Two electrons in a prolate quantum dot

Two electrons in a trap with frequencies 1.5, 1.5 and 1 have the relative Hamiltonian H = p² + ¼[2.25(x² + y²) + z²] + λ/r on ℝ³, in oscillator units, with λ = 6. E₁ ≤ E₂ ≤ … are its singlet levels that are even in z, with angular momentum 2 about that axis.

Bounds, including ρ, are rounded outwards (lower ones down, upper ones up). Gaps come from the printed numbers.

At λ = 0, the levels (i + ½) + 1.5(j + 1), with i even and j = 2, 4, …, begin with 5 at (0, 2), 7 at (2, 2), 8 at (0, 4), 9 at (4, 2), 10 at (2, 4) and 11 at (0, 6). The tangent 6/r ≥ 9/2.58 − 3r²/2.58³ takes 0.69875 off each squared trap frequency, leaving modes 0.5489 and 1.2455. So E₁ ≥ 7.499 from 3.4884 + 0.5 × 0.5489 + 3 × 1.2455 and E₂ ≥ 8.597 from 3.4884 + 2.5 × 0.5489 + 3 × 1.2455.

Trial functions are rᵏ Y(l, m = 2) exp(−0.3r²), with θ the angle from the z axis and |l| ≤ k ≤ D. H sends rᵏ to [l(l + 1) − k(k + 1)]rᵏ⁻² + λrᵏ⁻¹ + (1.2k + 1.8)rᵏ + (0.2025 − 0.3125 cos²θ)rᵏ⁺², and between l = 2, 4 and 6, cos²θ has diagonal 1/7, 31/77, 5/11 and couplings √(4/147) and √(224/4719).

Levels rise with λ, and if Eₙ₊₁ ≥ ρ, a state with mean η < ρ and variance σ² proves Eₙ ≥ η − σ²/(ρ − η). So start from E₆ ≥ 11, and raise λ while the Ritz value of E₅ (D = 28) stays under that.
λ | Ritz values just below η | η − σ²/(ρ − η) | from here on
2.8 | 6.35, 8.03, 9.24, 9.90 | 10.9438 − (2.3×10⁻¹⁶)/(11 − 10.9438) | E₅ ≥ 10.943
6 | 7.77, 9.15, 10.56 | 10.8964 − (8.6×10⁻¹⁶)/(10.943 − 10.8964) | E₄ ≥ 10.896

At λ = 6, take ρ = 10.896. On the lowest three Ritz vectors, each negative eigenvalue μ of H − ρ against (H − ρ)² gives one of Lehmann's lower bounds ρ + 1/μ, from E₃ down. E₁'s gap is relative to its Coulomb shift 2.77.
D | functions | E₃ | E₂ | E₁ | σ² for E₁ | gap | time
4 | 4 | [9.06, 10.72] | [8.60, 9.42] | [7.770, 7.784] | 0.032 | 0.51% | 9 ms
6 | 9 | [10.39, 10.59] | [9.118, 9.174] | [7.77421, 7.77497] | 0.0023 | 0.027% | 9 ms
8 | 16 | [10.539, 10.567] | [9.1436, 9.1490] | [7.774521, 7.774557] | 0.00011 | 0.0013% | 10 ms
12 | 36 | [10.56471, 10.56488] | [9.147376, 9.147389] | [7.774542678, 7.774542715] | 1.1×10⁻⁷ | 1.3×10⁻⁶% | 20 ms
For E₁ alone, ρ = 8.597 would have served too. E₁'s trial state has weights 0.9391, 0.0585, 0.0024 in l = 2, 4, 6, and under 0.0001 in each other l.